An off-centre donor in a parabolic dot

The confinement has ω_x = 0.25, ω_y = 0.25 and ω_z = 0.25. In effective atomic units and without spin, H = ½p² + 0.03125x² + 0.03125y² + 0.03125(z − 3)² − 1/r. Enclose E, the lowest level with L_z = m = 0, in the 3D continuum.

Bounds, including intermediate ones, are rounded outwards (lower ones down, upper ones up). Gaps and percentages come from the printed numbers.

Expanded, H = H₀ − 1/r with H₀ = ½p² + 0.03125ρ² + 0.03125z² − 0.1875z + 9/32, where ρ² = x² + y². Its transverse frequency is 0.25. Its spectrum in the sector starts at E₀ = 0.25 + 0.5·0.25 = 0.375.

Dropping the harmonic terms leaves the Coulomb level n = 1, so E ≥ −1/2. Giving 0.45p² to the attraction puts its level n = 1 at −0.5/0.9. Then H₀ − 0.45p² starts at 0.375·√0.1 ≥ 0.1185. Together, E ≥ −0.4371. From above, the trial function e^(−λr) with nℓ = 1s has ⟨H⟩ = 0.5λ² − λ + 9/32 + 0.09375/λ², and λ = 1.1 gives E ≤ −0.1362.

To prove E ≥ ε, show that H − ε has no negative eigenvalue. For a share t of the kinetic energy, write H − ε = [t(p² + λ²)/2 − 1/r] + W. The bracket is diagonal in the Sturmians, which are Coulomb functions with the common exponent λ and ⟨1/r⟩ = 1. Its entries are tλn − 1, with n = radial nodes + ℓ + 1, so only the first few are negative. If W ≥ 0, then W ≥ WP(PWP)⁻¹PW for any projector P (Aronszajn), and with P on a few Sturmians that leaves a finite matrix. For one function φ, with w = ⟨s, Wφ⟩ on each Sturmian s, the determinant changes sign, so that one negative eigenvalue is lifted, if ⟨φ, Wφ⟩ + Σw²/(tλn − 1) < 0. Sturmians left out of a table have w = 0.

Take t = 0.55, λ = 1.3 and ε = −0.214. Then H₀ − 0.275p² starts at 0.375·√0.45 ≥ 0.25155. That is at least ε + tλ²/2 = 0.25075, so W ≥ 0. For the single Sturmian φ with nℓ = 1s,
  Wφ = [0.585/r − 0.34975 + 0.03125ρ² + 0.03125z² − 0.1875z]φ.
The table has each operator's element between s and φ at λ = 1. By scaling, w is their sum with the weights −0.34975/1.3 ≈ −0.26904, 0.03125/1.3³ ≈ 0.014224, 0.03125/1.3³ ≈ 0.014224 and −0.1875/1.3² ≈ −0.11095, plus 0.585 for s = φ.
s (nℓ) | overlap | ρ² | z² | z | w | tλn − 1 | w²/(tλn − 1)
1s | 1 | 2 | 1 | 0 | 0.3586 | −0.285 | −0.4512
2s | −√2/2 | −3√2 | −3√2/2 | 0 | 0.09972 | 0.43 | 0.02313
2p | 0 | 0 | 0 | √2 | −0.1569 | 0.43 | 0.05725
3s | 0 | 2√3 | √3 | 0 | 0.07391 | 1.145 | 0.004771
3p | 0 | 0 | 0 | −√2/2 | 0.07845 | 1.145 | 0.005375
3d | 0 | −√6 | √6 | 0 | 0 | 1.145 | 0
4s | 0 | −1 | −1/2 | 0 | −0.02134 | 1.86 | 2.4e-4
4d | 0 | 1 | −1 | 0 | 0 | 1.86 | 0
The last column and ⟨φ, Wφ⟩ = 0.3586 add up to −0.0018 < 0. That lifts the bracket's only negative entry, so E ≥ −0.214.

A mixture φ = Σ c·s does better, at t = 0.75, λ = 1 and ε = −0.191. Then H₀ − 0.375p² starts at 0.375·√0.25 ≥ 0.18750. That covers ε + tλ²/2 = 0.184. With ⟨X⟩ for ⟨s, Xφ⟩ at λ = 1,
  w = ⟨s, Wφ⟩ = 0.25·n·c − 0.02775⟨1⟩ + 0.03125⟨ρ²⟩ + 0.03125⟨z²⟩ − 0.1875⟨z⟩.
s (nℓ) | c | ⟨1⟩ | ⟨ρ²⟩ | ⟨z²⟩ | ⟨z⟩ | w | tλn − 1 | w²/(tλn − 1)
1s | 10 | 9.2929 | 15.757 | 7.8787 | 1.4142 | 2.7156 | −0.25 | −29.498
2s | 1 | −5.07107 | −28.4264 | −14.2132 | −3.00000 | −0.12927 | 0.5 | 0.0334
2p | 1 | 2.0000 | 6.0000 | 9.0000 | 11.142 | −1.1759 | 0.5 | 2.7655
3s | 0 | −1.2247 | 15.045 | 7.5225 | 2.4495 | 0.27994 | 1.25 | 0.0627
3p | 0 | −1.00000 | −9.00000 | −13.5000 | −3.07107 | −0.099549 | 1.25 | 0.00793
3d | 0 | 0 | −15.835 | 15.835 | 3.4641 | −0.64952 | 1.25 | 0.33750
4s | 0 | 0 | 2.7279 | 1.3640 | −0.70711 | 0.26046 | 2 | 0.0339
4p | 0 | 0 | 5.6921 | 8.5381 | −1.5811 | 0.74115 | 2 | 0.27465
4d | 0 | 0 | 1.5147 | −1.5147 | −1.4142 | 0.26516 | 2 | 0.0352
5s | 0 | 0 | −3.1623 | −1.5811 | 0 | −0.14823 | 2.75 | 0.00799
5p | 0 | 0 | −1.3416 | −2.0125 | 0 | −0.10482 | 2.75 | 0.00400
Here Σ cw = 25.85 and the last column sums to −25.94. Their total is negative, so E ≥ −0.191.

Now P takes all Sturmians with n ≤ N. The upper bound is Rayleigh–Ritz's in the same shells, with its own λ, and both are checked in interval arithmetic.
N | functions | λ | t | lower | upper | gap/binding | seconds, given λ
1 | 1 | 1.3 | 0.55 | −0.214 | −0.136 | 0.14 | 0.02
2 | 3 | 1.1 | 0.66 | −0.1899 | −0.1785 | 0.020 | 0.03
3 | 6 | 1.4 | 0.469 | −0.18638 | −0.1839 | 0.0044 | 0.03
5 | 15 | 1.4 | 0.468 | −0.185471 | −0.185374 | 1.7e-4 | 0.03
7 | 28 | 1.4 | 0.4682 | −0.1854348 | −0.1854304 | 7.9e-6 | 0.05
10 | 55 | 2 | 0.2545 | −0.18543314 | −0.18543303 | 2.0e-7 | 0.1
The binding energy obeys 0.56043303 ≤ E₀ − E ≤ 0.56043314, and relative gaps use its lower end. The earlier lower bounds fall short of the best upper one by 56% (free atom), 45% (shared kinetic energy), 5.1% (one-function projection) and 0.99% (mixture).

Perturbation theory from −1/2 adds 0.375 at first order, and −0.03149 (ℓ = 0) and −81/1024 (ℓ = 1) at second order. Its total, −0.2356, is below the best lower bound by 9.0% of the binding energy.

Keeping only the lowest angular momenta, at N = 5 and the same λ, with t searched afresh:
max ℓ | its weight in ψ at N = 10 (uncertified) | lower | upper
0 | 0.9186 | −0.210 | −0.141
1 | 0.0753 | −0.1866 | −0.1809
2 | 0.0057 | −0.185514 | −0.18495
3 | 4.0e-4 | −0.185471 | −0.185344

The best Ritz function's moments (uncertified), with the first trial's in brackets, are ⟨1/r⟩ ≈ 1.00 (1.10), ⟨ρ²⟩ ≈ 1.64 (1.65), ⟨z²⟩ ≈ 1.35 (0.826) and ⟨z⟩ ≈ 0.548 (0).

Other levels, bounded the same way:
sector | level | lower | upper | level − E ≥ | ≤
m = 1 | 1 | 0.32480 | 0.32481 | 0.51023 | 0.51025
m = 2 | 1 | 0.62868 | 0.62869 | 0.81411 | 0.81413

The sector's lowest level of H + gz is concave in g, and its slope is the mean ⟨z⟩. So the chords between lower bounds at ±g and E ≤ −0.18543303 enclose that mean.
g | lower at g | lower at −g | mean ≥ | ≤
0.06 | −0.16023420 | −0.23126676 | 0.41 | 0.77
0.006 | −0.18223592 | −0.18881777 | 0.532 | 0.565
0.0006 | −0.18510521 | −0.18576296 | 0.5463 | 0.5499